Hydrogen in a hard sphere with a tetrahedral field

In atomic units and without spin, H = ½p² − 1/r + 2(x²z − y²z) in the continuum ball r < 2, with ψ = 0 at its wall. Enclose E, the lowest level with L_z ≡ 0 mod 2 and even parity in y. Levels are counted within that sector.

Bounds are rounded outwards (lower ones and floors down, upper ones up). Gaps come from the printed numbers.

Split off U = 2(x²z − y²z), which is at least −6.16 in the ball. The rest separates, and local energies bound its first levels:
level | orbital (m) | at least | with U = −6.16
1 | 1s | −0.126 | −6.286
2 | 2p (0) | 1.576 | −4.584
3 | 3d (0) | 3.327 | −2.833
4 | 3d (2) | 3.327 | −2.833
5 | 2s | 3.327 | −2.833
6 | 4f (0) | 5.342 | −0.818
7 | 4f (2) | 5.342 | −0.818
8 | 3p (0) | 6.269 | 0.109
9 | 5g (0) | 7.646 | 1.486
10 | 5g (2) | 7.646 | 1.486
11 | 5g (4) | 7.646 | 1.486
12 | 4d (0) | 9.314 | 3.154

Try f = (2 − r)Y(0, 0), where Y(ℓ, m) are normalized spherical harmonics with Condon–Shortley signs, taken real and going as cos mφ.
  (x²z − y²z)Y(0, 0) = r³[(2√105/105)Y(3, 2)], and ⟨r³⟩ = 10/7.
With ⟨½p²⟩ = 5/4 and ⟨1/r⟩ = 5/4, E ≤ 1.25 − 1.25 ≤ 0.000, and the variance is 1.216. Temple's bound E ≥ ⟨H⟩ − variance/(ρ − ⟨H⟩) needs a floor ρ under level 2 but above ⟨H⟩, and −4.584 is too low.

To raise it, replace U by sU − 6.16(1 − s), so that every level rises with s. A floor ρ for one level then stays valid at larger s. There, each negative root of (H − ρ)v = μ(H − ρ)²v in a basis gives a floor ρ + 1/μ for one of the levels below (Lehmann). With 308 polynomials, and each s chosen beforehand from their Ritz values:
s | floor used | new floors, from level 1 | seconds, given the matrices
0.25 | 3.154 for level 12 | −4.749, −3.060, −1.319, −1.306, −1.298, 0.713, 0.727, 1.626, 3.016, 3.023, 3.043 | 0.03
0.45 | 3.016 for level 9 | −3.526, −1.862, −0.143, −0.103, −0.076, 1.926, 1.970, 2.810 | 0.03
0.55 | 2.810 for level 8 | −2.917, −1.270, 0.432, 0.492, 0.532, 2.529, 2.593 | 0.03
0.85 | 2.529 for level 6 | −1.097, 0.471, 2.115, 2.261, 2.348 | 0.03
1 | 2.115 for level 3 | −0.193, 1.323 | 0.03
With ρ = 1.323 as the floor for level 2, the single function f gives about 0.0000 − 1.216/1.323, so E ≥ −0.92. Four orthogonal functions, each normalized, do better:
function | row of H | row of H² | coefficient
(2 − r)Y(0, 0) | 0, 0.6614, 0.7688, 0 | 1.2161, 4.0891, 5.5498, 2.9507 | 50
(2 − r)(r − 1)Y(0, 0) | 0.6614, 3.5000, 1.0170, 0.4886 | 4.0891, 21.3980, 13.4120, 15.7460 | −7
r³(2 − r)Y(3, 2) | 0.7688, 1.0170, 6.1875, 2.9924 | 5.5498, 13.4120, 67.5787, 131.1934 | −5
r³(2 − r)(r − 3/2)Y(3, 2) | 0, 0.4886, 2.9924, 15.9792 | 2.9507, 15.7460, 131.1934, 518.3035 | 1
That mixture has ⟨H⟩ ≈ −470.7877/2575 ≈ −0.1828, ⟨H²⟩ ≈ 360.785/2575 ≈ 0.1401 and variance 0.107, so −0.254 ≤ E ≤ −0.182.

Lehmann's lower bound is Temple's for the best mixture. Here it and Ritz's upper bound use polynomials in r, x, y and z that vanish at the wall, and Δ ≈ 1.52 is the distance to level 2.
degree | functions | Lehmann from 1.323 | Ritz | gap/Δ | seconds, given the matrices
1 | 1 | −0.92 | 0.01 | 0.61 | 0.003
2 | 3 | −0.41 | −0.12 | 0.19 | 0.003
3 | 7 | −0.35 | −0.12 | 0.15 | 0.004
4 | 13 | −0.276 | −0.181 | 0.063 | 0.003
5 | 22 | −0.202 | −0.191 | 0.0072 | 0.004
7 | 50 | −0.1958 | −0.1918 | 0.0026 | 0.004
9 | 95 | −0.192132 | −0.192069 | 4.1e-5 | 0.008
11 | 161 | −0.1920754 | −0.1920729 | 1.6e-6 | 0.02
14 | 308 | −0.192073014 | −0.192073003 | 7.2e-9 | 0.06
The first floor, −4.584, is below E itself.

The best function has ⟨x²z − y²z⟩ ≈ −0.0725 (f has 0), and its largest weights are 0.98675 on Y(0, 0), 0.01297 on Y(3, 2), 1.3e-4 on Y(4, 0), 9.3e-5 on Y(4, 4) and 5.5e-5 on Y(6, 4) (uncertified).

Scaling the applied field:
factor | steps in s | level 2's floor before | after | lower | upper
0.1 | 1 | 0.960 | 1.573 | −0.12563 | −0.12562
0.3 | 1 | −0.272 | 1.554 | −0.13062 | −0.13061
0.7 | 3 | −2.736 | 1.455 | −0.15656 | −0.15655
1 | 5 | −4.584 | 1.323 | −0.19208 | −0.19207
At factor 1.3 no bound was found.